Does a stack of three dielectric layers reflect at every angle up to 45°?

An infinite stack of period 1 has thicknesses d = 0.1, 0.2 and 0.7 and permittivities ε = 20, 16 and 2. Let ν be the period over the vacuum wavelength, and λ = (2πν)². Light that has angle θ in vacuum obeys −(p u′)′ = λ w u, with p = 1 and w = ε − sin²θ for TE waves, or p = 1/ε and w = 1 − sin²θ/ε for TM waves. The first gap runs from ν₁ to ν₂. Is any frequency in it for both polarizations and all θ ≤ 45°?

Bounds are rounded outwards (lower ones down, upper ones up). Percentages come from the printed numbers.

As θ grows w falls, so by min–max every edge rises, and only ν₂ at 0° and ν₁ at 45° matter. At 0° the two polarizations have the same bands, so start there with TE. The edges are the two lowest antiperiodic eigenvalues λⱼ = 1/xⱼ, and by Hadamard's theorem the period's transfer matrix has (2 + tr T)/4 = Π(1 − λxⱼ). A layer with r = d/p, m = wd and φ² = λrm multiplies (u, pu′) by [[cos φ, r sin φ/φ], [−λm sin φ/φ, cos φ]]. The running product T is a power series with exact rational coefficients, shown here cut short and rounded:

through layer | r | m | T₁₁ | T₁₂ | T₂₁ | T₂₂
1 | 0.1 | 2 | 1 − 0.1λ + 0.0016667λ² | 0.1 − 0.0033333λ | −2λ + 0.066667λ² | 1 − 0.1λ + 0.0016667λ²
2 | 0.2 | 3.2 | 1 − 0.82λ + 0.10673λ² | 0.3 − 0.076667λ | −5.2λ + 1.368λ² | 1 − 0.74λ + 0.095533λ²
3 | 0.7 | 1.4 | 1 − 4.95λ + 2.1007λ² | 1 − 0.856λ | −6.6λ + 5.2927λ² | 1 − 1.65λ + 0.67408λ²

The full, unrounded product has
(2 + tr T)/4 ≈ 1 − 1.65 λ + 0.693692 λ² − 0.115994 λ³ + 0.0103756 λ⁴ − 0.000577167 λ⁵ + …

The xⱼ are the Green's operator's eigenvalues, all positive, and Newton's identities give its traces sₙ = Σ xⱼⁿ:
s₁ = Σr Σm/4 = 1×6.6/4 = 1.65
s₂ ≈ 1.65 s₁ − 0.693692 × 2 ≈ 1.33512
s₃ ≈ 1.65 s₂ − 0.693692 s₁ + 0.115994 × 3 ≈ 1.40634
s₄ ≈ 1.65 s₃ − 0.693692 s₂ + 0.115994 s₁ − 0.0103756 × 4 ≈ 1.54419
s₅ ≈ 1.65 s₄ − 0.693692 s₃ + 0.115994 s₂ − 0.0103756 s₁ + 0.000577167 × 5 ≈ 1.71298

Since x₁ ≤ s₁, ν₁ ≥ 0.123 (Lyapunov, Krein). The ratio sₙ/sₙ₋₁ bounds x₁ from below, being a weighted mean of the xⱼ. Likewise the roots of (s₃ − xs₂)(s₅ − xs₄) = (s₄ − xs₃)² are Ritz values, and bound x₁ and x₂ from below. From these s₂ to s₅, x² − 1.3754x + 0.29217 ≈ 0, so x₁ ≥ 1.1128 and x₂ ≥ 0.262. Each leaves less of s₅ for the other: x₁⁵ + x₂⁵ ≤ s₅, with x₂ ≤ x₁, gives x₁ ≤ 1.1135 and x₂ ≤ 0.366. The exact traces confirm all four. Without rounding, in terms of ν = 1/(2π√x), and ending at other traces, against a true gap of about 0.14198 (uncertified, from the roots of 2 + tr T):

last trace | ν₁ | ν₂ | share of the gap proved
1 | ≥ 0.123 | ≥ 0.175 | none
2 | [0.148, 0.177] | ≥ 0.176 | none
3 | [0.1503, 0.1551] | ≥ 0.202 | 33.0%
4 | [0.15074, 0.15141] | [0.229, 0.424] | 54.6%
5 | [0.150826, 0.150870] | [0.264, 0.311] | 79.7%
6 | [0.1508345, 0.1508370] | [0.284, 0.297] | 93.8%
7 | [0.1508350, 0.1508353] | [0.2907, 0.2936] | 98.5%
8 | [0.1508351, 0.1508352] | [0.29233, 0.29297] | 99.7%
9 | [0.1508351, 0.1508352] | [0.29270, 0.29285] | 99.9%

For TM at 45°:

through layer | r | m | T₁₁ | T₁₂ | T₂₁ | T₂₂
1 | 2 | 0.0975 | 1 − 0.0975λ + 0.0015844λ² | 2 − 0.065λ | −0.0975λ + 0.0031688λ² | 1 − 0.0975λ + 0.0015844λ²
2 | 3.2 | 0.19375 | 1 − 0.7195λ + 0.090206λ² | 5.2 − 1.3277λ | −0.29125λ + 0.072305λ² | 1 − 0.795λ + 0.10046λ²
3 | 1.4 | 0.525 | 1 − 1.4948λ + 0.52831λ² | 6.6 − 4.5232λ | −0.81625λ + 0.62139λ² | 1 − 3.8925λ + 1.4466λ²

The full, unrounded product has
(2 + tr T)/4 ≈ 1 − 1.3468125 λ + 0.4937229 λ² − 0.07177742 λ³ + 0.005582512 λ⁴ − 0.0002700443 λ⁵ + …

s₁ = Σr Σm/4 = 6.6×0.81625/4 = 1.3468125
s₂ ≈ 1.3468125 s₁ − 0.4937229 × 2 ≈ 0.8264581
s₃ ≈ 1.3468125 s₂ − 0.4937229 s₁ + 0.07177742 × 3 ≈ 0.6634642
s₄ ≈ 1.3468125 s₃ − 0.4937229 s₂ + 0.07177742 s₁ − 0.005582512 × 4 ≈ 0.5598613
s₅ ≈ 1.3468125 s₄ − 0.4937229 s₃ + 0.07177742 s₂ − 0.005582512 s₁ + 0.0002700443 × 5 ≈ 0.4796134

From these s₂ to s₅, x² − 1.10726x + 0.211467 ≈ 0, so x₁ ≥ 0.86191 and x₂ ≥ 0.245. Then x₁ ≤ 0.86302 and x₂ ≤ 0.331. The exact traces confirm all four. Without rounding, in terms of ν = 1/(2π√x), and ending at other traces, against a true gap of about 0.13167:

last trace | ν₁ | ν₂ | share of the gap proved
1 | ≥ 0.137 | ≥ 0.193 | none
2 | [0.166, 0.204] | ≥ 0.198 | none
3 | [0.1704, 0.1777] | ≥ 0.219 | 31.4%
4 | [0.1711, 0.1725] | [0.242, 0.450] | 52.8%
5 | [0.17132, 0.17143] | [0.277, 0.322] | 80.2%
6 | [0.1713450, 0.1713518] | [0.296, 0.307] | 94.7%
7 | [0.1713466, 0.1713471] | [0.3015, 0.3036] | 98.8%
8 | [0.1713467, 0.1713469] | [0.30272, 0.30313] | 99.8%
9 | [0.1713468, 0.1713469] | [0.302960, 0.303039] | 99.96%

So ν₁ at 45° lies in [0.1713468, 0.1713469] for TM, and nine traces likewise put it in [0.1542, 0.1543] for TE, against [0.29270, 0.29285] for ν₂ at 0°. Hence 0.1713469 < ν < 0.29270 is in the gap throughout, which is 86% of the gap proved at 0°.